A one-dimensional cluster A₄B with contact forces

The real line holds four bosons A of mass 1 and one particle B of mass 1. H = Σpᵢ²/2mᵢ + Σgᵢⱼδ(xᵢ − xⱼ) over ten pairs (ħ = 1), where g(AA) = −3 and g(AB) = −1. Is A₄B stable, and where is the bottom E of its spectrum?

Decimal bounds, including those on the margin of stability, are rounded outwards (lower ones down, upper ones up). Percentages come from the printed bounds.

A pair of reduced mass μ has the cusp exp(−κ|x|), with κ = −μg: κ(AA) = 3 × 1/2 = 3/2 and κ(AB) = 1 × 1/2 = 1/2. So A₂ is bound at −½ × 3/2 × 3 = −9/4 and AB is bound at −½ × 1/2 × 1 = −1/4.

Hall–Post: the internal kinetic energy is the sum of the pairs' relative ones with weights (mᵢ + mⱼ)/5, and each weight divides that pair's energy. That gives E ≥ −6 × (9/4)/(2/5) − 4 × (1/4)/(2/5) = −145/4 = −36.2500.

Barta: E is at least the least Hψ/ψ of any positive ψ. The product ψ of the ten cusps cancels every δ, and decays in each gap at the rate a = Σκ of the pairs spanning it. With vᵢ = −∂ᵢ ln ψ/mᵢ, the three orderings up to reflection have
ordering | a | v | Hψ/ψ = −Σ½mv² | probability
AAAAB | 5, 7, 6, 2 | −5, −2, 1, 4, 2 | −25/2 − 2 − 1/2 − 8 − 2 = −25 | 7/11
AAABA | 5, 7, 6, 5 | −5, −2, 1, 1, 5 | −25/2 − 2 − 1/2 − 1/2 − 25/2 = −28 | 14/55
AABAA | 5, 7, 7, 5 | −5, −2, 0, 2, 5 | −25/2 − 2 − 2 − 25/2 = −29 | 6/55
The least value, in AABAA, proves E ≥ −29. The probabilities go as 1/Πa, halved for AABAA with no separate mirror image, and averaging gives E ≤ −131/5 = −26.2000.

The v need not be a gradient. Squaring ∂ᵢ + mᵢvᵢ proves E ≥ −max Σ½mv² whenever the separation speeds of two neighbours, before and after their exchange, add up to at least −2g: 6 for AA and 2 for AB. The optimum rounds to this, with v reversed and negated in mirror images.
ordering | v | Σ½mv²
AAAAB | −5.12, −2.12, 0.88, 3.88, 2.47 | 26.31925
AAABA | −4.96, −1.96, 1.04, 1.24, 4.65 | 26.34245
AABAA | −4.8, −1.8, 0, 1.8, 4.8 | 26.28
In AAAAB, for instance, AA has 2 × 3 = 6 and AB has −1.41 + 3.41 = 2 with AAABA. Hence E ≥ −26.34245.

For an upper bound, let the rate in a gap depend freely on the two groups that it separates: a = 5 for A–A₃B, 2.4 for B–A₄, 7 for A₂–A₂B and 6.2 for AB–A₃.
ordering | probability | v | Σ½mv² | contacts Σga
AAAAB | 0.5908 | −5, −2, 0.8, 3.8, 2.4 | 24.92 | −15 − 21 − 18.6 − 2.4 = −57
AAABA | 0.2836 | −5, −2, 0.8, 1.2, 5 | 28.04 | −15 − 21 − 6.2 − 5 = −47.2
AABAA | 0.1256 | −5, −2, 0, 2, 5 | 29.00 | −15 − 7 − 7 − 15 = −44
The unrounded entries give E ≤ −26.2708, and sums of 3, 8 and 24 such functions, with identical particles told apart and then symmetrized, give −26.2874, −26.2922 and −26.2957 (4.6 s).

Against E ≤ −26.2957, relative gaps are 38% for Hall–Post, 10% for Barta and 0.096% for the unrounded v, whose bound is −26.3210 (6 ms). Uncertified, the optimum's multipliers (and the trial state) give probability 0.565 (0.581) to AAAAB, 0.301 (0.291) to AAABA and 0.134 (0.128) to AABAA, while ⟨δ⟩ is 2.57 (2.57) for AA and 1.58 (1.58) for AB.

The same bound on the fragments gives thresholds of −45/2 for B + A₄, at least −11.1600 for A + A₃B, −37/4 for AB + A₃ and at least −5.4698 for A₂ + A₂B. So A₄B is stable, by at least 3.7957 and at most 3.8210, against B + A₄.